Confining the equilibrium size of ¹Σ⁺ in two electrons on charges 3/2, 3/4 and 1/2 (line)

Two electrons move in the continuum around fixed point charges: X(1), X(2) and X(3) lie on a line in that order, with spacing R. In atomic units Ĥ = h₁ + h₂ + 1/r₁₂ + C/R, with h = −∇²/2 − (3/2)/r_X(1) − (3/4)/r_X(2) − (1/2)/r_X(3). Here C/R is the centres' exact repulsion, so C is (3/8)/1 + (9/8)/1 + (3/4)/2 = 1.875. The point group is C∞v, of whose rotations about the z axis only multiples of 45° are used to sort the states. E(R) is the lowest level in ¹Σ⁺ (totally symmetric). Where is its minimum, with the shape held fixed?

Bounds are rounded outwards (lower ones down, upper ones up), and each chord's constant term comes from its rounded slope. Gaps and the percentage come from the printed numbers, and the gaps are rounded up.

At each size, h is replaced by certified lower bounds on its levels, and 1/r₁₂ by the smaller (Q r₁₂ Q)⁻¹ on a set Q of orbital pairs. That is Bazley's lower bound on E, and it also gives a ρ below the next level. A normalized ψ of K correlated Gaussians gives the upper bound λ, with residual r = (Ĥ − λ)ψ. For a shift c that makes Ĥ + c positive, (Ĥ − E)(Ĥ − ρ)/(Ĥ + c) ≥ 0. This weighted form of Temple's inequality puts E within the gap μ(ρ + c)/(ρ − λ) of λ, for a certified μ ≥ ⟨r|(Ĥ + c)⁻¹|r⟩, rounded up far enough to cover the rounding of λ. An uncertified scan with a small basis locates the well and guides the choice of sizes. At R = 1.57, where ρ = −1.147 and c = 6.006:

K | λ | weighted gap
8 | −1.617 | 0.0250·4.859/0.470 ≤ 0.259
16 | −1.6273 | 0.00595·4.859/0.4803 ≤ 0.0602
32 | −1.6295 | 0.00109·4.859/0.4825 ≤ 0.0110
64 | −1.62992 | 0.000122·4.859/0.48292 ≤ 0.00123
128 | −1.629962 | 1.02×10⁻⁵·4.859/0.482962 ≤ 0.000103
256 | −1.62996589 | 9.80×10⁻⁷·4.859/0.48296589 ≤ 0.00000986

The well's lowest upper bound is U = −1.62996589, at R = 1.57. Other sizes, each with its own c, can do with fewer Gaussians where they lie well above that:

R | Bazley | ρ | K | λ | weighted gap | best lower bound L | seconds
0.6 | −1.0494 | 0.093 | 8 | −0.996 | 0.0269·6.168/1.089 ≤ 0.153 | −1.0494 | 9.0
1.1 | −1.6180 | −0.873 | 64 | −1.576045 | 0.000121·5.023/0.703045 ≤ 0.000865 | −1.576910 | 9.7
1.35 | −1.6589 | −1.048 | 128 | −1.6217708 | 1.01×10⁻⁵·4.764/0.5737708 ≤ 0.0000839 | −1.6218547 | 16
1.47 | −1.6643 | −1.106 | 128 | −1.6285010 | 9.82×10⁻⁶·4.819/0.5225010 ≤ 0.0000906 | −1.6285916 | 16
1.525 | −1.6643 | −1.128 | 256 | −1.6296819 | 1.18×10⁻⁶·4.843/0.5016819 ≤ 0.0000114 | −1.6296933 | 44
1.55 | −1.6663 | −1.140 | 256 | −1.62990812 | 9.65×10⁻⁷·4.851/0.48990812 ≤ 0.00000956 | −1.62991768 | 46
1.56 | −1.6665 | −1.144 | 256 | −1.6299500 | 1.05×10⁻⁶·4.855/0.4859500 ≤ 0.0000105 | −1.6299605 | 39
1.57 | −1.6666 | −1.147 | 256 | −1.62996589 | 9.80×10⁻⁷·4.859/0.48296589 ≤ 0.00000986 | −1.62997575 | 44
1.583 | −1.6662 | −1.152 | 256 | −1.62994880 | 8.75×10⁻⁷·4.864/0.47794880 ≤ 0.00000891 | −1.62995771 | 43
1.595 | −1.6663 | −1.156 | 256 | −1.6298967 | 1.12×10⁻⁶·4.869/0.4738967 ≤ 0.0000116 | −1.6299083 | 41
1.625 | −1.6656 | −1.166 | 256 | −1.6296246 | 1.04×10⁻⁶·4.681/0.4636246 ≤ 0.0000106 | −1.6296352 | 45
1.69 | −1.6640 | −1.187 | 128 | −1.6284206 | 9.17×10⁻⁶·4.704/0.4414206 ≤ 0.0000978 | −1.6285184 | 17
1.85 | −1.6575 | −1.230 | 128 | −1.622850 | 8.99×10⁻⁶·4.757/0.392850 ≤ 0.000109 | −1.622959 | 15
2.2 | −1.6389 | −1.294 | 64 | −1.60437 | 0.000115·4.654/0.31037 ≤ 0.00173 | −1.60610 | 9.9
3 | −1.5940 | −1.372 | 64 | −1.56075 | 9.54×10⁻⁵·4.803/0.18875 ≤ 0.00243 | −1.56318 | 10
4.7 | −1.5458 | −1.423 | 64 | −1.50642 | 4.61×10⁻⁵·4.979/0.08342 ≤ 0.00276 | −1.50918 | 10
8 | −1.5299 | −1.424 | 32 | −1.4816 | 0.000150·5.142/0.0576 ≤ 0.0134 | −1.4950 | 7.9

Scaling lengths by R turns R²Ĥ into a kinetic energy plus R times a fixed potential, so R²E is concave and lies above its chords. Between sizes a and b, R²(E − U) is therefore at least its own chord less |U|(R − a)(b − R). Give each size with L > U the reach w = R√((L − U)/|U|), rounded down. By Cauchy–Schwarz, E stays above U between two sizes whose reaches add up to more than the step between them:

R | L − U | w | w + next w, against the step
0.6 | 0.58056589 | 0.358 | 0.556 > 0.5
1.1 | 0.05305589 | 0.198 | 0.2932 > 0.25
1.35 | 0.00811119 | 0.0952 | 0.1378 > 0.12
1.47 | 0.00137429 | 0.0426 | 0.0623 > 0.055
1.525 | 0.00027259 | 0.0197 | 0.02812 > 0.025
1.55 | 0.00004821 | 0.00842 | 0.01125 > 0.01
1.56 | 0.00000539 | 0.00283 | —
1.57 | −0.00000986 | no reach | —
1.583 | 0.00000818 | 0.00354 | 0.01302 > 0.012
1.595 | 0.00005759 | 0.00948 | 0.03258 > 0.03
1.625 | 0.00033069 | 0.0231 | 0.0734 > 0.065
1.69 | 0.00144749 | 0.0503 | 0.1713 > 0.16
1.85 | 0.00700689 | 0.121 | 0.387 > 0.35
2.2 | 0.02386589 | 0.266 | 0.873 > 0.8
3 | 0.06678589 | 0.607 | 1.877 > 1.7
4.7 | 0.12078589 | 1.27 | 3.57 > 3.3
8 | 0.13496589 | 2.3 | —

For small R, uniting the centres and dropping the electrons' repulsion (1s², charge 11/4) gives E ≥ −7.5625 + 1.875/R, which is at least −1.32 up to R = 0.3. Its reach there is 0.13, and 0.488 > 0.3 joins it to R = 0.6. Over R ≤ 8, then, E is lowest between R = 1.56 and 1.583 (±0.73%), which proves a local minimum. The chords there, rounded down to R²E ≥ 3.99796325 − 5.10553534R and 4.04553551 − 5.13583614R, keep E above −1.6299857 and −1.6299952, so that minimum is in [−1.6299952, −1.62996589]. Reaching R = 8 from there costs at least 0.13496589. Bazley's bounds alone first exceed U at R = 1.1 and 3, going outwards.